The saturation field of a spin-(½, 1, ½) Heisenberg strip with three sites, one triangle and two squares per cell

Each cell n ∈ ℤ has spins aₙ, bₙ and cₙ of lengths ½, 1 and ½ (ħ = 1), and

H = H₀ − h Sᶻ_total, with H₀ = Σₙ [−aₙ·bₙ + 0.5 (aₙ·cₙ + aₙ·aₙ₊₁) − bₙ·cₙ − bₙ·cₙ₊₁ − cₙ·aₙ₊₂].

Bracket h_sat, the least h at which the polarized state is a ground state.

Bounds are rounded outwards (lower ones down, upper ones up), but values after ≈ are rounded to the nearest.

The polarized state has ⟨H₀⟩ = −3 × 1/2 + 2 × 0.5 × 1/4 − 1/4 = −1.5 per cell. A magnon (one spin lowered by a step) of momentum k costs an eigenvalue of h + T, where the Hermitian matrix T has

T_aa = 0.75 + 0.5 cos k, T_bb = 1.5, T_cc = 2.25, T_ab = −0.5√2, T_ac = 0.25 − 0.5 e^(−2ik), T_bc = −0.5√2 (1 + e^(ik)).

With u = cos k, det(h + T) = h³ + 0.5uh² + 4.5h² + 0.5u²h + 0.875uh + 4.125h − 2u³ − 0.75u² + 2.1875u + 0.5625. This is h(h² + 5h + 5.5) at k = 0 and h³ + 4h² + 3.75h − 0.375 at k = π. Over all k, the largest root in h occurs at k ≈ 0.768π. Below it a magnon lowers the energy, so h_sat ≥ h₁ ≈ 0.14953.

For each spin let ν = s − Sᶻ and β = S⁺/√(2s). Then, summing the quadratic form over sites, H = const + β†(h + T)β + V, with

V = Σₙ [−ν(aₙ)ν(bₙ) + 0.5 [ν(aₙ)ν(cₙ) + ν(aₙ)ν(aₙ₊₁)] − ν(bₙ)ν(cₙ) − ν(bₙ)ν(cₙ₊₁) − ν(cₙ)ν(aₙ₊₂) + (h + 1.5) ν(bₙ)(ν(bₙ) − 1)/2].

Magnons attract through ν(aₙ)ν(bₙ), ν(bₙ)ν(cₙ), ν(bₙ)ν(cₙ₊₁) and ν(cₙ)ν(aₙ₊₂), so h₁ might not suffice.

From above, H is the sum of the translates of

K = −a₂·b₂ + (1/2) (a₂·c₂ + a₂·a₃) − (1/2) (b₁·c₁ + b₂·c₂) − b₁·c₂ − c₁·a₃ − h[(1/2) (aᶻ₂ + aᶻ₃ + bᶻ₁ + bᶻ₂ + cᶻ₁ + cᶻ₂)],

whose polarized state lies below all its states with 1, 2, 3 and 4 magnons beyond h ≈ 0.491, 0.245, 0.164 and 0.123 respectively (no larger number needs more than the highest of these), so h_sat ≤ 0.491. Adding to K the best terms that cancel between translates gives 0.14954.

So 0.14953 ≤ h_sat ≤ 0.14954, which is within 0.00001 of h₁. The upper bound comes from K with the best terms added, by a separate certificate that is not printed.